Temple and Schur bounds for Ni₃Mn₂ as a 5-site fragment of the triangular lattice

Sites 1, 3, 5 are Ni²⁺ (s = 1); sites 2, 4 are Mn²⁺ (s = 5/2). H = Σ J Sᵢ·Sⱼ over 5 bonds (model values, cm⁻¹):
J = 8 on 2–5, 3–4, 4–5
J = 6 on 1–4
J = −6 on 1–3
Bound E(S), the lowest energy of total spin S, and find the ground state's spin.

Bounds are rounded outwards (lower ones down, upper ones up), and the squared elements w and the terms of Schur's sum are rounded up. Errors and differences come from the printed numbers.

With S(…) summing spins, H is H₀ = −6 S₁·S₃ + 6 S(1,3)·S₄ + 8 S(1,2,3,4)·S₅ plus V = −8 S₁·S₅ + 2 S₃·S₄ − 8 S₃·S₅. If S(1,3), S(1,3,4) and S(1,2,3,4) have spins a, b and c, H₀ has Kambe's levels ε = −6 a(a+1) + 3 b(b+1) − 4 c(c+1) + 4 S(S+1) − 22.25. Piece by piece,
  −8 S₁·S₅ ≥ −8×1×1 = −8
  2 S₃·S₄ ≥ −2×1×(5/2 + 1) = −7
  −8 S₃·S₅ ≥ −8×1×1 = −8
So V ≥ −8 − 7 − 8 = −23.

By Weyl, a sector's nth level is at least its nth ε − 23; ρ is this bound for n = 2. Its first Kambe state has ⟨H⟩ = η ≥ E, where each bond of V adds J × projection factors × the dot product of the groups it joins. V's squared elements w to other states follow from 6j symbols, and only nonzero ones are listed. Temple gives E ≥ η − Σw/(ρ − η) if η < ρ. The Schur complement gives E ≥ L if L < ρ and Σ w/(ε − 23 − L) ≤ η − L.

S = 2, 25 multiplets: (a, b, c) = (2, 1/2, 3) at ε = −80, (2, 3/2, 3) at −71, (2, 1/2, 2) at −56, (2, 5/2, 3) at −56, …
  η = −80 − 8×(−1/9)×(−4) + 2×(1/2)×(−7) − 8×(−1/9)×(−4) = −847/9, between −94.1112 and −94.1111, and ρ = −94.
  To (2, 3/2, 3) at −71: w = (−8 − 8)²×35/81 < 110.62
  To (2, 1/2, 2) at −56: w = (−8 − 8)²×14/81 < 44.247
  To (2, 3/2, 2) at −47: w = (−8 − 8)²×7/81 < 22.124
  Temple: E ≥ −94.1112 − 176.991/0.1111 ≥ −1687.19, worse than Weyl's −103.
  Schur: L = −105.78 works, as 110.62/11.78 + 44.247/26.78 + 22.124/35.78 ≤ 9.3905 + 1.6523 + 0.6184 = 11.6612 ≤ 11.6688. Weyl's −103 is better.

S = 3, 26 multiplets: (a, b, c) = (2, 3/2, 4) at ε = −79, (2, 5/2, 4) at −64, (2, 1/2, 3) at −56, (1, 3/2, 4) at −55, …
  η = −79 − 8×(1/40)×(−5) + 2×(1/2)×(−11/2) − 8×(1/40)×(−5) = −82.5, and ρ = −87.
  To (2, 5/2, 4) at −64: w = (−8 − 8)²×3/16 = 48
  To (2, 1/2, 3) at −56: w = (−8 − 8)²×9/16 = 144
  To (1, 3/2, 4) at −55: w = (−8 + 2×2 + 8)²×21/64 = 5.25
  To (2, 3/2, 3) at −47: w = (−8 − 8)²×9/2240 < 1.029
  To (2, 5/2, 3) at −32: w = (−8 − 8)²×9/560 < 4.115
  Temple fails, as η ≥ ρ.
  Schur: L = −96.36 works, as 48/9.36 + 144/17.36 + 5.25/18.36 + 1.029/26.36 + 4.115/41.36 ≤ 5.129 + 8.295 + 0.286 + 0.04 + 0.1 = 13.85 ≤ 13.86.

S = 1, 19 multiplets: (a, b, c) = (2, 1/2, 2) at ε = −72, (2, 3/2, 2) at −63, (2, 5/2, 2) at −48, (2, 3/2, 1) at −47, …
  η = −72 − 8×(1/9)×(−3) + 2×(1/2)×(−7) − 8×(1/9)×(−3) = −221/3, between −73.667 and −73.666, and ρ = −86.
  To (2, 3/2, 2) at −63: w = (−8 − 8)²×49/72 < 174.3
  To (2, 3/2, 1) at −47: w = (−8 − 8)²×7/24 < 74.67
  Temple fails, as η ≥ ρ.
  Schur: L = −95.32 works, as 174.3/9.32 + 74.67/25.32 ≤ 18.702 + 2.95 = 21.652 ≤ 21.653. Weyl's −95 is better.

S = 4, 23 multiplets: (a, b, c) = (2, 5/2, 5) at ε = −72, (2, 7/2, 5) at −51, (1, 5/2, 5) at −48, (2, 3/2, 4) at −47, …
  η = −72 − 8×(3/35)×(−6) + 2×(1/2)×(−3) − 8×(3/35)×(−6) = −2337/35, between −66.772 and −66.771, and ρ = −74.
  To (2, 7/2, 5) at −51: w = (−8 − 8)²×81/980 < 21.16
  To (1, 5/2, 5) at −48: w = (−12×8 + 35×2 + 12×8)²×8/3675 < 10.67
  To (2, 3/2, 4) at −47: w = (−8 − 8)²×44/75 < 150.2
  To (2, 5/2, 4) at −32: w = (−8 − 8)²×44/1225 < 9.196
  To (2, 7/2, 4) at −11: w = (−8 − 8)²×1/245 < 1.045
  Temple fails, as η ≥ ρ.
  Schur: L = −82.53 works, as 21.16/8.53 + 10.67/11.53 + 150.2/12.53 + 9.196/27.53 + 1.045/48.53 ≤ 2.481 + 0.926 + 11.988 + 0.335 + 0.022 = 15.752 ≤ 15.758.

Diagonalization certifies −99.6742 ≤ E(2) ≤ −99.6741. Errors from that upper end, relative to η − E ≈ −94.1111 + 99.6741 = 5.563, with Schur and Ritz keeping the lowest Kambe states exactly:
  Weyl: ≥ −103 (60%)
  Temple: ≥ −1687.19 (28537%)
  1 state: ≥ −105.78 (110%), ≤ −94.1111 (100%)
  2 states: ≥ −100.45 (14%), ≤ −98.80 (16%)
  4 states: ≥ −99.87 (3.5%), ≤ −99.35 (5.8%)
  6 states: ≥ −99.707 (0.59%), ≤ −99.631 (0.77%)
  9 states: ≥ −99.6799 (0.10%), ≤ −99.663 (0.20%)
  17 states: ≥ −99.6742 (<0.01%), ≤ −99.6740 (<0.01%)
Second-order perturbation theory, −94.1111 − 110.62/9 − 44.247/24 − 22.124/33 ≈ −108.92, is too low by 166% of η − E.

For other spins Weyl gives E(5) ≥ −82 from (2, 7/2, 6), E(0) ≥ −78 from (2, 3/2, 1), E(6) ≥ −63 from (2, 9/2, 7), and no less for the rest. So S = 2 is lowest, by between −96.36 + 99.6741 = 3.3141 and −82.5 + 99.6742 = 17.1742 cm⁻¹.